Delsarte–Yudin and Cohn–Woo three-point bounds for 45 particles on the sphere S³ with the Coulomb repulsion 1/r

N = 45 classical particles lie on the unit sphere in ℝ⁴, and r is the chord between two. The energy E sums 1/r over all 990 pairs, and E₀ is its minimum.

Bounds are rounded outwards (lower ones down, upper ones up). The percentages that pairs and triples leave or close come from the printed bounds.

With t = x·y = 1 − r²/2, a pair has f(t) = 1/(2 − 2t)^(1/2). The zonal polynomials of S³ are P₁ = t, P₂ = (4t² − 1)/3, P₃ = 2t³ − t, P₄ = (16t⁴ − 12t² + 1)/5, P₅ = (16t⁵ − 16t³ + 3t)/3, P₆ = (64t⁶ − 80t⁴ + 24t² − 1)/7, P₇ = 16t⁷ − 24t⁵ + 10t³ − t, … By the addition theorem, each structure factor S_k = 1 + (2/45) Σ_pairs P_k(t) is a sum of squares. For h = Σ c_k P_k,
E = 1012.5 c₀ − 22.5 h(1) + Σ_pairs (f − h) + 22.5 Σ_(k≥1) c_k S_k,
so E₀ ≥ 1012.5 c₀ − 22.5 h(1) if h ≤ f and c₁, c₂, … ≥ 0.

Where should h touch f? The uniform moments are ⟨t^j⟩ = 0, 1/4, 0, 1/8, 0, 5/64, 0, 7/128, … If S₁ to S_m vanished, a particle's 44 partners would have Σ t^j = 45⟨t^j⟩ − 1 = −1, 41/4, −1, 37/8, −1, 161/64, −1, 187/128, … up to j = m. Rule m, the Gauss or Radau quadrature for these sums, puts w partners at each root t of a polynomial. As f's derivatives are nonnegative, its Hermite interpolant there is an h ≤ f. Each has c_k ≥ 0, and proves E₀ ≥ 22.5 Σ w f. The last column is the rule's own 1 + Σ w P_(m+1)(t), which no real configuration can make negative. All entries are calculated from the unrounded t and w.
m | polynomial | t (w) | f(t) | lower bound | S_(m+1)
1 | 44t + 1 | −0.023 (44) | 0.6992 | 692.2 | −14
2 | (t + 1)(172t − 37) | −1 (8.61), 0.215 (35.39) | 0.5000, 0.7981 | 732.3 | −15
3 | 160t² + 12t − 37 | −0.520 (21.33), 0.445 (22.67) | 0.5736, 0.9490 | 759.3 | −7.0
4 | (t + 1)(222t² − 50t − 37) | −1 (2.97), −0.311 (23.65), 0.536 (17.38) | 0.5000, 0.6176, 1.038 | 768.07 | −6.8
5 | 62t³ + 12t² − 27t − 2 | −0.730 (10.05), −0.073 (21.03), 0.609 (12.91) | 0.5376, 0.6828, 1.131 | 773.22 | −3.1
6 | (t + 1)(80t³ − 6t² − 30t + 1) | −1 (1.23), −0.593 (12.71), 0.033 (18.81), 0.635 (11.25) | 0.5000, 0.5602, 0.7191, 1.170 | 774.573 | −1.4
7 | 48t⁴ + 32t³ − 24t² − 12t + 1 | −0.882 (3.34), −1/2 (12.5), 0.074 (17.38), 0.641 (10.78) | 0.5155, 0.5774, 0.7347, 1.181 | 774.827 | 3.3
At m = 8, the rule has a root outside (−1, 1). Rule 7 has S₉ = 5.0, S₁₀ = −2.0, S₁₁ = −0.93, S₁₂ = 1.8, S₁₃ = 0.57. Imposing S_k ≥ 0 up to k = 24 gives 774.904.

For an explicit h of degree 6, round the nodes to −1, −0.6, −0.6, 0.05, 0.05, 0.65, 0.65 (doubled where h is tangent). Calculated unrounded and shown to 6 decimals, f's divided differences are
order 0: 0.5, 0.559017, 0.559017, 0.725476, 0.725476, 1.195229, 1.195229
order 1: 0.147542, 0.174693, 0.256091, 0.38183, 0.782921, 1.707469
order 2: 0.067876, 0.125228, 0.193444, 0.668485, 1.540915
order 3: 0.054621, 0.104947, 0.380033, 1.45405
order 4: 0.047929, 0.220069, 0.859213
order 5: 0.104327, 0.511316
order 6: 0.24666
h = 0.5 + 0.147542(t + 1) + 0.067876(t + 1)(t + 0.6) + 0.054621(t + 1)(t + 0.6)² + 0.047929(t + 1)(t + 0.6)²(t − 0.05) + 0.104327(t + 1)(t + 0.6)²(t − 0.05)² + 0.24666(t + 1)(t + 0.6)²(t − 0.05)²(t − 0.65)
= 0.707019 + 0.356889t + 0.23789t² + 0.134162t³ + 0.261466t⁴ + 0.461984t⁵ + 0.24666t⁶
= 0.818445 + 0.56834 P₁ + 0.429552 P₂ + 0.298073 P₃ + 0.17806 P₄ + 0.086622 P₅ + 0.026978 P₆.
Here f − h = (t + 1)(t + 0.6)²(t − 0.05)²(t − 0.65)² f⁽⁷⁾(ξ)/5040 ≥ 0, h(1) = 2.40607 and E₀ ≥ 774.53.

Could real particles follow rule 7? Call its shells A, B, C, D. The polynomials ℓ_a = Σ ℓ_ak P_k that are 1 on shell a and 0 on the others are 0.0543 − 0.3414 P₁ + 0.2904 P₂ − 0.8998 P₃, 0.3333 − 0.3333 P₁ + 0.5 P₂ + 2 P₃, 0.314 − 0.1752 P₁ − 1.7841 P₂ − 1.6066 P₃, 0.2984 + 0.85 P₁ + 0.9938 P₂ + 0.5065 P₃. Sums of their products would be uniform averages, so a pair in shell c, at t, would carry 45 Σ ℓ_ak ℓ_bk P_k(t)/n_k − ℓ_a(1)δ_bc − ℓ_b(1)δ_ac triangles with the other sides a and b, where n_k = 1, 4, 9, 16 counts harmonics. The table uses the unrounded t and ℓ, and takes each triangle on one of its sides.
ab on c | Gram determinant | count
AA on A | −2.704 | −0.049
AB on A | −1.583 | 0.173
AC on A | −0.446 | −0.387
AD on A | 0.031 | 2.601
BB on A | −0.718 | −0.73
BC on A | 0.032 | 5.417
BD on A | 0.127 | 7.639
CC on A | 0.202 | 11.775
CD on A | −0.278 | 0.578
DD on A | −1.326 | −0.04
BB on B | 0 | 2.188
BC on B | 0.531 | 5.375
BD on B | 0.409 | 4.133
CC on B | 0.734 | 6.08
CD on B | 0.286 | 4.482
DD on B | −0.484 | 0.123
CC on C | 0.985 | 5.248
CD on C | 0.585 | 4.502
DD on C | 0.232 | 2.942
DD on D | 0.293 | 4.903
The count is negative for AA on A, AC on A, BB on A and DD on A. The count is positive, although a negative determinant forbids the triangle, for AB on A, CD on A and DD on B.

For three distinct particles x, y, z let u = x·y, v = x·z, p = y·z − uv and q = (1 − u²)(1 − v²). The zonal polynomials of the azimuths about x become Q₀ = 1, Q₁ = p, Q₂ = (3p² − q)/2, Q₃ = (5p³ − 3pq)/2, Q₄ = (35p⁴ − 30p²q + 3q²)/8, Q₅ = (63p⁵ − 70p³q + 15pq²)/8, … Averaged over triples, M_k[i, j] = 43⟨u^i v^j Q_k⟩ + ⟨u^(i+j) (1 − u²)^k⟩ is positive semidefinite, by the same addition theorem, and the Gram determinant requires q ≥ p². A semidefinite program adds this up to total degree D, and interval arithmetic verifies its bound.
D | moments | nearest shells t (w) with w > 0.06, uncertified | lower bound | seconds
14 | 146 | …, −0.47 (2.7), −0.15 (7.3), 0.13 (12.8), 0.63 (2.3), 0.65 (8.2) | 774.908 | 2.8
16 | 203 | …, −0.11 (7.2), 0.12 (11.7), 0.33 (0.7), 0.64 (8.6), 0.67 (1.9) | 774.947 | 9.8

The best of 1000 numerical descents has, numerically, 4 kinds of site (20 + 10 + 10 + 5), with t from −1 to 0.718. Its verified energy gives 774.947 ≤ E₀ ≤ 775.196. Random positions average 840.34, so the correlation energy (the amount that the upper bound saves) is 65.14. Pairs alone leave 0.45% of the correlation energy. Triples close 1.4% of that at D = 14 and 14.7% at D = 16, leaving 0.38%.

At D = 16 the gain over pairs (uncertified) falls to 26% without M₁, 45% without M₂, 60% without M₃ and 89% without M₅. It stays above 95% without any one of q ≥ p², M₀ and M₄. These tests don't cover the other constraints. S₁ to S₁₀ are 0, 0.00011, 0, 0.00016, 0, 0.00024, 0.018, 4.2, 2.4, 0 in the relaxed optimum (where 0 means under 10⁻⁴) and 0, 0, 0.0011, 0.0011, 0.0024, 0.0016, 0.23, 4.6, 1.0, 0.51 in the trial. On the trial, the certificate's slack comes from penalized triangles (78%), M₃ (6%) and smaller terms (16%). No pair's slack can exceed the gap, so interval bounds on it show that a ground state has every r ≥ 0.34.